# Second-order perturbation theory made rigorous with dressed annihilators: two C–H σ bonds of dimethyl sulfone with its C3–H11 bond stretched to 1.20 Å

Dimethyl sulfone (C₂H₆O₂S, SMILES CS(C)(=O)=O, with its heavy atoms numbered from the left), with its C3–H11 bond stretched from 1.08 to 1.20 Å. Bond lengths in Å: C3–H9 1.08. We keep 4 electrons in 4 delocalized RHF/6-31G orbitals, named by their main parts, and freeze the other 46. Filled in the mean field: 1 = σ(C3–H9) + σ(C3–H11), 2 = σ(C3–H9) − σ(C3–H11). Empty: 3 = σ*(C3–H11), 4 = σ*(C3–H9).

H = Σ h_pq E_pq + ½ Σ (pq|rs) (E_pq E_rs − δ_qr E_ps), where E_pq = a†_p↑ a_q↑ + a†_p↓ a_q↓. It is defined by these rounded integrals, in units of 5 millihartree, with h_pq = h_qp and (pq|rs) = (qp|rs) = (rs|pq). Any others are zero.
h11 = −465, h22 = −405, h33 = −280, h44 = −264, h12 = −2, h13 = −35, h14 = −28, h23 = 22, h24 = −15, h34 = −4
(11|11) = 121, (11|22) = 101, (11|33) = 100, (11|44) = 111, (22|22) = 103, (22|33) = 103, (22|44) = 96, (33|33) = 123, (33|44) = 82, (44|44) = 126
(12|12) = 25, (13|13) = 15, (14|14) = 18, (23|23) = 21, (24|24) = 16, (34|34) = 5
(11|12) = 7, (11|13) = 15, (11|14) = 9, (11|23) = −8, (11|24) = 1, (11|34) = 6, (22|12) = −5, (22|13) = 5, (22|14) = 7, (22|23) = −4, (22|24) = 7, (22|34) = −3, (33|12) = −20, (33|13) = 4, (33|14) = 15, (33|23) = 7, (33|24) = 9, (33|34) = −5, (44|12) = 21, (44|13) = 11, (44|14) = −3, (44|23) = −17, (44|24) = −2, (44|34) = 6
(12|13) = 2, (12|14) = −7, (12|23) = −10, (12|24) = −5, (12|34) = 5, (13|14) = 7, (13|23) = −13, (13|24) = 5, (13|34) = 4, (14|24) = 13, (14|34) = −2, (23|24) = −6, (23|34) = −1, (24|34) = −5

Proved bounds are rounded outwards, and the gaps between them come from the printed numbers. Means, estimates and other approximate numbers below are rounded one at a time, so a list of them can miss its exact total in the last digit, and one that shows as zero may just be small.

The aim is to bound the lowest energy E of 4 electrons from below. The plan, which follows Hastings, is to square operators that annihilate the ground state to first order in the repulsion. Write E12 for E_pq with p = 1 and q = 2, n1 = E11, T12 = E12 + E21, a1 = a_1↑ and |A|² = A†A.

## Normal order about the mean field

The mean-field determinant Φ = |2200⟩ has the energy −1162, which is worked out below. Let i and j run over its filled orbitals and a and b over its empty ones, and count holes and excited electrons by x1 = 2 − n1, x2 = 2 − n2, x3 = n3 and x4 = n4. Then
H = −1162 + F + V + V† + W,
where V = ½ Σ (ia|jb) E_ai E_bj excites two electrons:
V = 7.5 E31² + 7 E31E41 − 13 E31E32 + 5 E31E42 + 9 E41² + 13 E41E42 + 10.5 E32² − 6 E32E42 + 8 E42²
W is the rest of the repulsion, written with operators X_pq (p ≤ q) that give zero on Φ: the de-excitations E_ia, the T_ij and T_ab, and δn_p, which is n_p less its value in Φ. It is Σ (pq|rs) X_pq† X_rs, with a factor ½ on each term in which neither X is a de-excitation. That leaves a one-electron operator F. It is the Fock operator, measured from Φ,
167 x1 + 125 x2 + 90 x3 + 116 x4 + T24 + T34
less the self-repulsion that W gives to a single hole or excited electron, which is ½ Σ_k (ik|kj) or ½ Σ_c (ac|cb), summed over the orbitals on its own side:
F = 94 x1 + 61 x2 + 26 x3 + 50.5 x4 + T12 + T24 + 0.5 T34

## A trial state

H is small enough to diagonalize numerically, so we use the ground state and its energy to choose a short trial state, allowing up to seven configurations and 26 determinants in all. For an upper bound, mix these configurations, where |↑↓20⟩ means a†_1↑ a†_2↓ a†_3↑ a†_3↓ acting on the vacuum, and so on:
φ1 = |2200⟩
φ2 = |2020⟩
φ3 = |↑↓20⟩ − |↓↑20⟩
φ4 = |↑↓02⟩ − |↓↑02⟩
φ5 = |0202⟩
φ6 = |2002⟩
φ7 = |0220⟩
The determinant |2200⟩ has the energy −2·465 − 2·405 + 121 + 103 + 4·101 − 2·25 = −1162. By the Slater–Condon rules, the lower triangle of ⟨φi|H + 1162|φj⟩ is
φ1: 0
φ2: 21, 286
φ3: 26, −44, 702
φ4: −26, 0, 10, 792
φ5: 18, 0, 0, 44, 405
φ6: 16, 5, 0, 68, 25, 359
φ7: 15, 25, −68, 0, 5, 0, 388
Take ψ = 200 φ1 − 15 φ2 − 9 φ3 + 8 φ4 − 9 φ5 − 9 φ6 − 8 φ7. Then ⟨ψ|H + 1162|ψ⟩ = −241704 and ⟨ψ|ψ⟩ = 40741, so E ≤ −1162 − 241704/40741 ≤ −1167.93.

For comparison, second-order perturbation theory lowers the energy by Σ (ia|jb)(2 (ia|jb) − (ib|ja))/(ε_a + ε_b − ε_i − ε_j). With the diagonal of the Fock matrix as ε, and one term for each set of orbitals, that is 225/514 + 98/540 + 338/472 + 100/498 + 324/566 + 338/524 + 441/430 + 72/456 + 256/482 ≈ 4.47. It is an estimate, and not a bound in either direction.

## Dropping the rest of the repulsion

W gives zero on Φ, so dropping it costs nothing at first order. But it has to be nonnegative, and the factor ½, or the rounding of the integrals, can spoil that. Add a little of some |X|², and pay for that out of F, using |E_ia|² ≤ x_i + x_a, δn_p² ≤ 2 x_p, and T_pq² ≤ 2 x_p + 2 x_q for two filled or two empty orbitals. Where W has some to spare, it can give to F instead, because an integer q has q² ≥ ±q. We tune these amounts numerically for the best bound, together with the weights of the squares in the next section.

Since the δn add up to zero, δn4 can be eliminated, and an exact Cholesky factorization of the coefficients then shows that
W + 4 δn1² + 1.1 δn2² + 0.1 δn3² + 2.3 δn4² + 4.7|E13|² + 3.1|E14|² + 3.6|E23|² + 0.6|E24|² + 1.8 T34² ≥ 0.
The terms after W are at most 15.8 x1 + 6.4 x2 + 12.1 x3 + 11.9 x4, which comes out of F.

## Dressing the annihilators

To first order the ground state is (1 − ½ Σ t_iajb E_ai E_bj) Φ, for some amplitudes t. To that order it is annihilated by a_a + θ_a and by a_i† + θ_i, where
θ_a = Σ t_iajb a_i E_bj (summed over i, j, b) and θ_i = −Σ t_iajb a_a† E_bj (summed over a, j, b).
Square each of these with a weight w_p, and add its partner w_p |θ_p†|², and the same for spin down. The squares contain w_p x_p, which comes out of F. Their cross terms add up to exactly V + V† if
t_iajb = (ia|jb)/(w_i + w_a + w_j + w_b).
What remains is the anticommutator w_p (θ†θ + θθ†), in which the partner has cancelled the terms with six fermion operators. To bound it, expand θ = Σ c_m m, where each m is a different product of three operators that create holes or excited electrons. Each m†m + mm† is at most 1. If m and m′ have no factor in common, m† anticommutes with m′. If they share one or two factors, their cross terms are at most ½ |c c′| or |c c′| times the number of holes and excited electrons in the spin orbitals that they don't share.

The constants add up to the second-order formula with w_a in place of ε_a and −w_i in place of ε_i, so the weights should be as large as F allows. Its coefficients of x, after paying for W, are (78.2, 54.6, 13.9, 38.6). There are as many holes as excited electrons, so a chemical potential can move any amount from one side to the other. Only the sums w_i + w_a matter, and the tightest limit is about w2 + w3 ≤ 68.5. It can be worth exceeding a limit, but then the leftover one-electron operator goes negative, and that is paid for below. To avoid that, some must also be kept back for the cross terms, and a term b T_pq between two filled or two empty orbitals needs the amounts kept back from them to have a product of about b² or more. We alternate between tuning and adjusting what is kept back for the cross terms, and stop after three adjustments. Tuning the weights numerically, together with the changes to W, gives
w1 = 48, w2 = 24, w3 = 24, w4 = 44
The second-order formula then gives 225/144 + 98/164 + 338/120 + 100/140 + 324/184 + 338/160 + 441/96 + 72/116 + 256/136 ≈ 16.66.
With Σ for the sum over the two spins, and rounding up,
θ1 = −(15/144) a3†E31 − (7/164) a3†E41 + (13/120) a3†E32 − (5/140) a3†E42 − (7/164) a4†E31 − (18/184) a4†E41 − (13/160) a4†E42
48 Σ (θ1†θ1 + θ1θ1†) ≤ 4.32 + 1.81 x1 + 2.2 x2 + 3.13 x3 + 3.19 x4
θ2 = (13/120) a3†E31 − (21/96) a3†E32 + (6/116) a3†E42 − (5/140) a4†E31 − (13/160) a4†E41 + (6/116) a4†E32 − (16/136) a4†E42
24 Σ (θ2†θ2 + θ2θ2†) ≤ 4.23 + 1.61 x1 + 1.42 x2 + 2.58 x3 + 2.55 x4
θ3 = (15/144) a1E31 + (7/164) a1E41 − (13/120) a1E32 + (5/140) a1E42 − (13/120) a2E31 + (21/96) a2E32 − (6/116) a2E42
24 Σ (θ3†θ3 + θ3θ3†) ≤ 4.29 + 3.3 x1 + 3.33 x2 + 1.09 x3 + 1.2 x4
θ4 = (7/164) a1E31 + (18/184) a1E41 + (13/160) a1E42 + (5/140) a2E31 + (13/160) a2E41 − (6/116) a2E32 + (16/136) a2E42
44 Σ (θ4†θ4 + θ4θ4†) ≤ 3.85 + 3.52 x1 + 3.47 x2 + 1.59 x3 + 1.39 x4

Subtracting all this leaves the one-electron operator
19.96 x1 + 20.18 x2 − 18.49 x3 − 13.73 x4 + T12 + T24 + 0.5 T34
It is zero in Φ. Filling the lowest eigenvectors of its matrix, with their eigenvalues bounded in exact arithmetic, shows that it is never below −0.33. Hence
E ≥ −1162 − 4.32 − 4.23 − 4.29 − 3.85 − 0.33 = −1179.02

The lower bound is at most 11.09 below the upper bound. Evaluating each nonnegative part in ψ shows where that slack lies.

| part | slack |
| --- | --- |
| the squares of the dressed operators | 7.24 |
| their partners | 0.14 |
| the bounds on the anticommutators | 0.75 |
| the dropped W, and the bounds on the terms added to it | 2.50 |
| the leftover one-electron operator | 0.46 |

We also tried keeping parts of |E13|², |E14|², |E23|² and |E24|² back from W and dressing them too, but tuning showed that little or nothing is worth keeping, so we stay with the simpler proof. For such a try we roughly estimate each de-excitation's gain, and take up to four, in the order of their orbitals, from those whose estimates are over 8% of the largest.

## Result

So −1179.02 ≤ E ≤ −1167.93 is proved for this Hamiltonian. The window is 11.09 wide (about 55 millihartree), against the 5.93 by which the upper bound lies below the mean-field determinant. Diagonalizing in floating point gives E ≈ −1168.68, which isn't part of the proof.

# The same method for 2 electrons in 5 orbitals of Al₃⁺ as a straight chain with spacing 3.05 Å

Al₃⁺, as a straight chain with spacing 3.05 Å. It lies along z. We keep 2 electrons in 5 localized RHF/cc-pVDZ orbitals, and freeze the other 36. Filled in the mean field: 1 = s(Al2). Empty: 2 = py(Al3), 3 = px(Al2), 4 = py(Al2), 5 = σ*(Al2–Al3).

H = Σ h_pq E_pq + ½ Σ (pq|rs) (E_pq E_rs − δ_qr E_ps), where E_pq = a†_p↑ a_q↑ + a†_p↓ a_q↓. It is defined by these rounded integrals, in millihartree, with h_pq = h_qp and (pq|rs) = (qp|rs) = (rs|pq). Any others are zero.
h11 = −920, h22 = −417, h33 = −653, h44 = −653, h55 = −415, h15 = −35, h24 = −31
(11|11) = 332, (11|22) = 163, (11|33) = 307, (11|44) = 307, (11|55) = 228, (22|22) = 316, (22|33) = 150, (22|44) = 153, (22|55) = 258, (33|33) = 319, (33|44) = 283, (33|55) = 206, (44|44) = 319, (44|55) = 206, (55|55) = 285
(12|12) = 2, (13|13) = 61, (14|14) = 61, (15|15) = 26, (24|24) = 1, (25|25) = 15, (34|34) = 18, (35|35) = 9, (45|45) = 9
(11|15) = 35, (11|24) = −1, (22|15) = −10, (22|24) = −2, (33|15) = 36, (33|24) = −1, (44|15) = 36, (44|24) = −1, (55|15) = 7
(12|14) = 1, (12|25) = −4, (12|45) = 1, (13|35) = 16, (14|25) = −4, (14|45) = 16, (15|24) = 1, (25|45) = −1

The aim is to bound the lowest energy E of 2 electrons from below.

## Normal order about the mean field

The mean-field determinant Φ = |20000⟩ has the energy −1508, which is worked out below. Let i and j run over its filled orbitals and a and b over its empty ones, and count holes and excited electrons by x1 = 2 − n1, x2 = n2, x3 = n3, x4 = n4 and x5 = n5. Then
H = −1508 + F + V + V† + W,
where V = ½ Σ (ia|jb) E_ai E_bj excites two electrons:
V = E21² + E21E41 + 30.5 E31² + 30.5 E41² + 13 E51²
W is the rest of the repulsion, written with operators X_pq (p ≤ q) that give zero on Φ: the de-excitations E_ia, the T_ij and T_ab, and δn_p, which is n_p less its value in Φ. That leaves a one-electron operator F. It is the Fock operator, measured from Φ,
588 x1 − 93 x2 − 100 x3 − 100 x4 + 15 x5 − 34 T24
less the self-repulsion that W gives to a single hole or excited electron, which is ½ Σ_k (ik|kj) or ½ Σ_c (ac|cb), summed over the orbitals on its own side:
F = 422 x1 − 259 x2 − 273 x3 − 273.5 x4 − 144 x5 − 32 T24

## A trial state

H is small enough to diagonalize numerically, so we use the ground state and its energy to choose a short trial state, allowing up to seven configurations and 26 determinants in all. For an upper bound, mix these configurations, where |20000⟩ means a†_1↑ a†_1↓ acting on the vacuum, and so on:
φ1 = |20000⟩
φ2 = |00020⟩
φ3 = |00200⟩
φ4 = |00002⟩
The determinant |20000⟩ has the energy −2·920 + 332 = −1508. By the Slater–Condon rules, the lower triangle of ⟨φi|H + 1508|φj⟩ is
φ1: 0
φ2: 61, 521
φ3: 61, 18, 521
φ4: 26, 9, 9, 963
Take ψ = 100 φ1 − 11 φ2 − 11 φ3 − 2 φ4. Then ⟨ψ|H + 1508|ψ⟩ = −143718 and ⟨ψ|ψ⟩ = 10246, so E ≤ −1508 − 143718/10246 ≤ −1522.0.

For comparison, second-order perturbation theory lowers the energy by Σ (ia|jb)(2 (ia|jb) − (ib|ja))/(ε_a + ε_b − ε_i − ε_j). With the diagonal of the Fock matrix as ε, and one term for each set of orbitals, that is 4/990 + 2/983 + 3721/976 + 3721/976 + 676/1206 ≈ 8.2.

## Dropping the rest of the repulsion

W gives zero on Φ, so dropping it costs nothing at first order. But it has to be nonnegative, and the factor ½, or the rounding of the integrals, can spoil that. Here |E12|² has the coefficient 2, T25² has 7.5 and each of their cross terms −4, whose square is more than the product. Add a little of some |X|², and pay for that out of F, using |E_ia|² ≤ x_i + x_a, δn_p² ≤ 2 x_p, and T_pq² ≤ 2 x_p + 2 x_q for two filled or two empty orbitals. Where W has some to spare, it can give to F instead, because an integer q has q² ≥ ±q.

Since the δn add up to zero, δn5 can be eliminated, and an exact Cholesky factorization of the coefficients then shows that
W + |E12|² + 6 T25² + T45² − 16 δn3² − 16 δn4² ≥ 0.
The terms after W are at most x1 + 13 x2 − 16 x3 − 14 x4 + 14 x5, which comes out of F.

## Dressing the annihilators

The constants add up to the second-order formula with w_a in place of ε_a and −w_i in place of ε_i, so the weights should be as large as F allows. Its coefficients of x, after paying for W, are (421, −272, −257, −259.5, −158). Only the sums w_i + w_a matter, and the tightest limit is about w1 + w2 ≤ 149. It can be worth exceeding a limit, but then the leftover one-electron operator goes negative, and that is paid for below. Tuning the weights numerically, together with the changes to W, gives
w1 = 10, w2 = 10, w3 = 152, w4 = 141, w5 = 252
The second-order formula then gives 4/40 + 2/171 + 3721/324 + 3721/302 + 676/524 ≈ 25.2.
With Σ for the sum over the two spins, and rounding up,
θ1 = −(2/40) a2†E21 − (1/171) a2†E41 − (61/324) a3†E31 − (1/171) a4†E21 − (61/302) a4†E41 − (26/524) a5†E51
10 Σ (θ1†θ1 + θ1θ1†) ≤ 1.7 + 0.3 x2 + 0.6 x3 + 0.7 x4 + 0.3 x5
θ2 = (2/40) a1E21 + (1/171) a1E41
10 Σ (θ2†θ2 + θ2θ2†) ≤ 0.1 + 0.1 x2 + 0.1 x4
θ3 = (61/324) a1E31
152 Σ (θ3†θ3 + θ3θ3†) ≤ 10.8
θ4 = (1/171) a1E21 + (61/302) a1E41
141 Σ (θ4†θ4 + θ4θ4†) ≤ 11.6 + 0.2 x2 + 0.2 x4
θ5 = (26/524) a1E51
252 Σ (θ5†θ5 + θ5θ5†) ≤ 1.3

Subtracting all this leaves the one-electron operator
411 x1 − 282.6 x2 − 409.6 x3 − 401.5 x4 − 410.3 x5 − 32 T24
It is zero in Φ. Filling the lowest eigenvectors of its matrix, with their eigenvalues bounded in exact arithmetic, shows that it is never below 0. Hence
E ≥ −1508 − 1.7 − 0.1 − 10.8 − 11.6 − 1.3 = −1533.5

The lower bound is at most 11.5 below the upper bound.

| part | slack |
| --- | --- |
| the squares of the dressed operators | 5.0 |
| their partners | 0.3 |
| the bounds on the anticommutators | 0.6 |
| the dropped W, and the bounds on the terms added to it | 5.3 |
| the leftover one-electron operator | 0.3 |

## Dressing the de-excitations too

The squares would vanish on the ground state, to first order, if their amplitudes were right. But moving the pair from 1 to 4 has t ≈ 0.20, against 0.11 in ψ, because its denominator is too small. The dropped W contains (ia|ia) |E_ia|², which repels the state in which both electrons have moved from i to a. So keep a part k |E_ia|² back from W, and dress it as well. Between the occupations (2, 0) and (0, 2) of i and a, |E_ia|² + t (E_ai² + E_ia²) + 2t² is at least the square 2 (t, 1)ᵀ(t, 1), and elsewhere it is nonnegative. That adds 2k to the denominator D = 2 w_i + 2 w_a of this one amplitude. If all of K = (ia|ia) could be kept, the gain would be K²/D − K²/(D + 2K).

| i → a | K | D | estimated gain |
| --- | --- | --- | --- |
| 1 → 2 | 2 | 40 | 0.0 |
| 1 → 3 | 61 | 324 | 3.1 |
| 1 → 4 | 61 | 302 | 3.5 |
| 1 → 5 | 26 | 524 | 0.1 |

But the more is kept, the more it costs to keep the rest of W nonnegative. In this step we consider only the de-excitations whose estimated gains are over 8% of the largest, and at most the first four of those. Try it for 1 → 3 and 1 → 4. Tuning everything again gives k = 36 for 1 → 3 and k = 36 for 1 → 4.

Since the δn add up to zero, δn5 can be eliminated, and an exact Cholesky factorization of the coefficients then shows that
W − 36|E13|² − 36|E14|² + |E12|² + 8 T25² + 7 T35² + 7 T45² − 16 δn3² − 16 δn4² ≥ 0.
Apart from those kept back, the terms after W are at most x1 + 17 x2 − 2 x3 − 2 x4 + 44 x5, which comes out of F.

The weights from the same tuning are
w1 = 11, w2 = 11, w3 = 137, w4 = 128, w5 = 220
for which the second-order formula gives 4/44 + 2/161 + 3721/368 + 3721/350 + 676/462 ≈ 22.3.
With the new denominators in the θ,
11 Σ (θ1†θ1 + θ1θ1†) ≤ 1.4 + 0.3 x2 + 0.6 x3 + 0.6 x4 + 0.3 x5
11 Σ (θ2†θ2 + θ2θ2†) ≤ 0.1 + 0.1 x2 + 0.1 x4
137 Σ (θ3†θ3 + θ3θ3†) ≤ 7.6
128 Σ (θ4†θ4 + θ4θ4†) ≤ 7.8 + 0.2 x2 + 0.2 x4
220 Σ (θ5†θ5 + θ5θ5†) ≤ 1.4
36 (|E13|² + (61/368)(E31² + E13²)) ≥ −2
36 (|E14|² + (61/350)(E41² + E14²)) ≥ −2.2

Subtracting all this leaves the one-electron operator
410 x1 − 287.6 x2 − 408.6 x3 − 400.4 x4 − 408.3 x5 − 32 T24
It is zero in Φ. Filling the lowest eigenvectors of its matrix, with their eigenvalues bounded in exact arithmetic, shows that it is never below 0. Hence
E ≥ −1508 − 1.4 − 0.1 − 7.6 − 7.8 − 1.4 − 2 − 2.2 = −1530.5

The lower bound is at most 8.5 below the upper bound.

| part | slack |
| --- | --- |
| the squares of the dressed operators | 2.7 |
| their partners | 0.2 |
| the bounds on the anticommutators | 0.4 |
| the dressed E13 | 0.3 |
| the dressed E14 | 0.4 |
| the dropped W, and the bounds on the terms added to it | 4.2 |
| the leftover one-electron operator | 0.3 |

## Result

So −1530.5 ≤ E ≤ −1522.0 is proved for this Hamiltonian. The window is 8.5 millihartree wide, against the 14 by which the upper bound lies below the mean-field determinant. Diagonalizing in floating point gives E ≈ −1522.2, which isn't part of the proof.

# The same method for 6 electrons in 6 orbitals of ZnCH⁻ with its Zn–C bond stretched to 2.40 Å

ZnCH⁻, with its Zn–C bond stretched from 1.68 to 2.40 Å. It lies along z. We keep 6 electrons in 6 localized RHF/def2-SVP orbitals, and freeze the other 32. Filled in the mean field: 1 = dπ(Zn), 2 = dz²(Zn), 3 = s(Zn). Empty: 4 = p(Zn), 5 = p′(Zn), 6 = σ*(Zn–C).

H = Σ h_pq E_pq + ½ Σ (pq|rs) (E_pq E_rs − δ_qr E_ps), where E_pq = a†_p↑ a_q↑ + a†_p↓ a_q↓. It is defined by these rounded integrals, in units of 5 millihartree, with h_pq = h_qp and (pq|rs) = (qp|rs) = (rs|pq). Any others are zero.
h11 = −909, h22 = −909, h33 = −369, h44 = −354, h55 = −341, h66 = −297, h14 = −2, h15 = −1, h23 = −8, h26 = −22, h36 = −9, h45 = 1
(11|11) = 228, (11|22) = 214, (11|33) = 75, (11|44) = 83, (11|55) = 79, (11|66) = 79, (22|22) = 227, (22|33) = 75, (22|44) = 81, (22|55) = 80, (22|66) = 79, (33|33) = 59, (33|44) = 60, (33|55) = 60, (33|66) = 54, (44|44) = 71, (44|55) = 62, (44|66) = 60, (55|55) = 70, (55|66) = 61, (66|66) = 73
(12|12) = 6, (13|13) = 1, (14|14) = 2, (16|16) = 2, (23|23) = 1, (24|24) = 1, (25|25) = 1, (26|26) = 2, (34|34) = 13, (35|35) = 13, (36|36) = 8, (45|45) = 4, (46|46) = 5, (56|56) = 5
(11|23) = 2, (11|26) = 7, (11|36) = 3, (11|45) = −1, (22|23) = 3, (22|26) = 8, (22|36) = 3, (33|14) = 1, (33|23) = 1, (33|26) = −1, (33|36) = −3, (44|26) = 1, (44|36) = 2, (55|23) = −1, (55|36) = 2, (66|14) = −1, (66|15) = 1, (66|23) = 1, (66|26) = 2, (66|36) = 5
(12|46) = −1, (13|34) = 1, (13|46) = −1, (14|26) = −1, (14|36) = −2, (15|36) = 1, (16|34) = −2, (16|35) = 1, (16|46) = −1, (23|36) = −1, (24|34) = −2, (24|46) = −1, (25|35) = −2, (25|56) = −1, (26|36) = 2, (34|46) = 3, (35|56) = 3

The aim is to bound the lowest energy E of 6 electrons from below.

## Normal order about the mean field

The mean-field determinant Φ = |222000⟩ has the energy −2420, which is worked out below. Let i and j run over its filled orbitals and a and b over its empty ones, and count holes and excited electrons by x1 = 2 − n1, x2 = 2 − n2, x3 = 2 − n3, x4 = n4, x5 = n5 and x6 = n6. Then
H = −2420 + F + V + V† + W,
where V = ½ Σ (ia|jb) E_ai E_bj excites two electrons:
V = E41² − E41E62 − 2 E41E63 + E51E63 + E61² − 2 E61E43 + E61E53 + 0.5 E42² − 2 E42E43 + 0.5 E52² − 2 E52E53 + E62² + 2 E62E63 + 6.5 E43² + 6.5 E53² + 4 E63²
W is the rest of the repulsion, written with operators X_pq (p ≤ q) that give zero on Φ: the de-excitations E_ia, the T_ij and T_ab, and δn_p, which is n_p less its value in Φ. That leaves a one-electron operator F. It is the Fock operator, measured from Φ,
110 x1 + 111 x2 + 12 x3 + 78 x4 + 83 x5 + 115 x6 − T14 − T15 − T26 − T45
less the self-repulsion that W gives to a single hole or excited electron, which is ½ Σ_k (ik|kj) or ½ Σ_c (ac|cb), summed over the orbitals on its own side:
F = −7.5 x1 − 6 x2 − 18.5 x3 + 38 x4 + 43.5 x5 + 73.5 x6 − T14 − T15 + 2 T23 − T26 − T45

## A trial state

H is small enough to diagonalize numerically, so we use the ground state and its energy to choose a short trial state, allowing up to seven configurations and 26 determinants in all. For an upper bound, mix these configurations, where |↑2↓↑0↓⟩ means a†_1↑ a†_2↑ a†_2↓ a†_3↓ a†_4↑ a†_6↓ acting on the vacuum, and so on:
φ1 = |222000⟩
φ2 = |220200⟩
φ3 = |220020⟩
φ4 = |220002⟩
φ5 = |↑2↓↑0↓⟩ − |↑2↓↓0↑⟩ − |↓2↑↑0↓⟩ + |↓2↑↓0↑⟩
φ6 = |2↑↓020⟩ − |2↓↑020⟩
φ7 = |2↑↓200⟩ − |2↓↑200⟩
The determinant |222000⟩ has the energy −2·909 − 2·909 − 2·369 + 228 + 227 + 59 + 4·214 + 4·75 + 4·75 − 2·6 − 2·1 − 2·1 = −2420. By the Slater–Condon rules, the lower triangle of ⟨φi|H + 2420|φj⟩ is
φ1: 0
φ2: 13, 96
φ3: 13, 4, 105
φ4: 8, 5, 5, 186
φ5: 8, 0, 0, 0, 770
φ6: 4, 0, −2, 0, 0, 338
φ7: 4, 2, 0, 0, 4, 8, 316
Take ψ = 100 φ1 − 12 φ2 − 11 φ3 − 4 φ4 − φ5 − φ6 − φ7. Then ⟨ψ|H + 2420|ψ⟩ = −36467 and ⟨ψ|ψ⟩ = 10289, so E ≤ −2420 − 36467/10289 ≤ −2423.54.

For comparison, second-order perturbation theory lowers the energy by Σ (ia|jb)(2 (ia|jb) − (ib|ja))/(ε_a + ε_b − ε_i − ε_j). With the diagonal of the Fock matrix as ε, and one term for each set of orbitals, that is 4/376 + 4/414 + 16/315 + 4/320 + 4/450 + 1/378 + 8/279 + 1/388 + 8/289 + 4/452 + 8/353 + 169/180 + 169/190 + 64/254 ≈ 2.27.

## Dropping the rest of the repulsion

W gives zero on Φ, so dropping it costs nothing at first order. But it has to be nonnegative, and the factor ½, or the rounding of the integrals, can spoil that. Here |E15|² has the coefficient 0, |E36|² has 8 and each of their cross terms 1, whose square is more than the product. Add a little of some |X|², and pay for that out of F, using |E_ia|² ≤ x_i + x_a, δn_p² ≤ 2 x_p, and T_pq² ≤ 2 x_p + 2 x_q for two filled or two empty orbitals. Where W has some to spare, it can give to F instead, because an integer q has q² ≥ ±q.

Since the δn add up to zero, δn6 can be eliminated, and an exact Cholesky factorization of the coefficients then shows that
W + 1.8 δn3² + 1.5|E15|² + 2.9|E26|² + 0.7|E36|² − 2.4 δn1² − 2.6 δn4² − 1.9 δn5² ≥ 0.
The terms after W are at most −0.9 x1 + 2.9 x2 + 4.3 x3 − 2.6 x4 − 0.4 x5 + 3.6 x6, which comes out of F.

## Dressing the annihilators

The constants add up to the second-order formula with w_a in place of ε_a and −w_i in place of ε_i, so the weights should be as large as F allows. Its coefficients of x, after paying for W, are (−6.6, −8.9, −22.8, 40.6, 43.9, 69.9). Only the sums w_i + w_a matter, and the tightest limit is about w3 + w4 ≤ 17.8. It can be worth exceeding a limit, but then the leftover one-electron operator goes negative, and that is paid for below. Tuning the weights numerically, together with the changes to W, gives
w1 = 13, w2 = 6.2, w3 = 5.3, w4 = 5.3, w5 = 8.7, w6 = 35
The second-order formula then gives 4/36.6 + 4/59.5 + 16/58.6 + 4/62 + 4/96 + 1/23 + 8/22.1 + 1/29.8 + 8/28.9 + 4/82.4 + 8/81.5 + 169/21.2 + 169/28 + 64/80.6 ≈ 16.22.
That is about 4.6 times what the trial state gains, and the largest amplitude is about 0.61. These weights are too small for this construction to do well alone.

## Dressing the de-excitations too

The squares would vanish on the ground state, to first order, if their amplitudes were right. But moving the pair from 3 to 4 has t ≈ 0.61, against 0.12 in ψ, because its denominator is too small. So keep a part k |E_ia|² back from W, and dress it as well.

| i → a | K | D | estimated gain |
| --- | --- | --- | --- |
| 1 → 4 | 2 | 36.6 | 0.01 |
| 1 → 6 | 2 | 96 | 0.00 |
| 2 → 4 | 1 | 23 | 0.00 |
| 2 → 5 | 1 | 29.8 | 0.00 |
| 2 → 6 | 2 | 82.4 | 0.00 |
| 3 → 4 | 13 | 21.2 | 4.39 |
| 3 → 5 | 13 | 28 | 2.91 |
| 3 → 6 | 8 | 80.6 | 0.13 |

Try it for 3 → 4 and 3 → 5. Tuning everything again gives k = 5.2 for 3 → 4 and k = 7.9 for 3 → 5.

Since the δn add up to zero, δn6 can be eliminated, and an exact Cholesky factorization of the coefficients then shows that
W − 5.2|E34|² − 7.9|E35|² + 1.7 δn3² + 0.4 T13² + 1.4|E15|² + 2.1|E16|² + 0.1 T23² + 0.2|E25|² + 2.3|E26|² + 0.9|E36|² − 5.3 δn1² − 2.3 δn4² − 1.8 δn5² ≥ 0.
Apart from those kept back, the terms after W are at most −x1 + 2.7 x2 + 5.3 x3 − 2.3 x4 − 0.2 x5 + 5.3 x6, which comes out of F.

The weights from the same tuning are
w1 = 10, w2 = 9.1, w3 = 5.6, w4 = 5.6, w5 = 8.9, w6 = 33
for which the second-order formula gives 4/31.2 + 4/57.7 + 16/54.2 + 4/57.5 + 4/86 + 1/29.4 + 8/25.9 + 1/36 + 8/32.5 + 4/84.2 + 8/80.7 + 169/32.8 + 169/44.8 + 64/77.2 ≈ 11.13.
With Σ for the sum over the two spins, and rounding up,
θ1 = −(2/31.2) a4†E41 + (1/57.7) a4†E62 + (2/54.2) a4†E63 − (1/57.5) a5†E63 − (2/86) a6†E61 + (2/54.2) a6†E43 − (1/57.5) a6†E53
10 Σ (θ1†θ1 + θ1θ1†) ≤ 0.18 + 0.06 x1 + 0.04 x2 + 0.06 x3 + 0.11 x4 + 0.03 x5 + 0.11 x6
θ2 = −(1/29.4) a4†E42 + (2/25.9) a4†E43 − (1/36) a5†E52 + (2/32.5) a5†E53 + (1/57.7) a6†E41 − (2/84.2) a6†E62 − (2/80.7) a6†E63
9.1 Σ (θ2†θ2 + θ2θ2†) ≤ 0.25 + 0.03 x1 + 0.06 x2 + 0.07 x3 + 0.11 x4 + 0.08 x5 + 0.07 x6
θ3 = (2/54.2) a4†E61 + (2/25.9) a4†E42 − (13/32.8) a4†E43 − (1/57.5) a5†E61 + (2/32.5) a5†E52 − (13/44.8) a5†E53 + (2/54.2) a6†E41 − (1/57.5) a6†E51 − (2/80.7) a6†E62 − (8/77.2) a6†E63
5.6 Σ (θ3†θ3 + θ3θ3†) ≤ 2.98 + 0.18 x1 + 0.32 x2 + 0.43 x3 + 1.06 x4 + 0.91 x5 + 0.61 x6
θ4 = (2/31.2) a1E41 − (1/57.7) a1E62 − (2/54.2) a1E63 + (1/29.4) a2E42 − (2/25.9) a2E43 − (2/54.2) a3E61 − (2/25.9) a3E42 + (13/32.8) a3E43
5.6 Σ (θ4†θ4 + θ4θ4†) ≤ 1.99 + 0.35 x1 + 0.56 x2 + 0.77 x3 + 0.13 x4 + 0.14 x6
θ5 = (1/57.5) a1E63 + (1/36) a2E52 − (2/32.5) a2E53 + (1/57.5) a3E61 − (2/32.5) a3E52 + (13/44.8) a3E53
8.9 Σ (θ5†θ5 + θ5θ5†) ≤ 1.66 + 0.06 x1 + 0.47 x2 + 0.51 x3 + 0.06 x5 + 0.06 x6
θ6 = (2/86) a1E61 − (2/54.2) a1E43 + (1/57.5) a1E53 − (1/57.7) a2E41 + (2/84.2) a2E62 + (2/80.7) a2E63 − (2/54.2) a3E41 + (1/57.5) a3E51 + (2/80.7) a3E62 + (8/77.2) a3E63
33 Σ (θ6†θ6 + θ6θ6†) ≤ 1.13 + 0.54 x1 + 0.48 x2 + 0.76 x3 + 0.31 x4 + 0.14 x5 + 0.32 x6
5.2 (|E34|² + (13/32.8)(E43² + E34²)) ≥ −1.64
7.9 (|E35|² + (13/44.8)(E53² + E35²)) ≥ −1.34

Subtracting all this leaves the one-electron operator
−17.72 x1 − 19.73 x2 − 32 x3 + 32.98 x4 + 33.58 x5 + 33.89 x6 − T14 − T15 + 2 T23 − T26 − T45
It is zero in Φ. Filling the lowest eigenvectors of its matrix, with their eigenvalues bounded in exact arithmetic, shows that it is never below −0.44. Hence
E ≥ −2420 − 0.18 − 0.25 − 2.98 − 1.99 − 1.66 − 1.13 − 1.64 − 1.34 − 0.44 = −2431.61

The lower bound is at most 8.07 below the upper bound.

| part | slack |
| --- | --- |
| the squares of the dressed operators | 3.95 |
| their partners | 0.13 |
| the bounds on the anticommutators | 0.34 |
| the dressed E34 | 0.83 |
| the dressed E35 | 0.55 |
| the dropped W, and the bounds on the terms added to it | 1.73 |
| the leftover one-electron operator | 0.54 |

## Result

So −2431.61 ≤ E ≤ −2423.54 is proved for this Hamiltonian. The window is 8.07 wide (about 40 millihartree), against the 3.54 by which the upper bound lies below the mean-field determinant. Diagonalizing in floating point gives E ≈ −2423.71, which isn't part of the proof.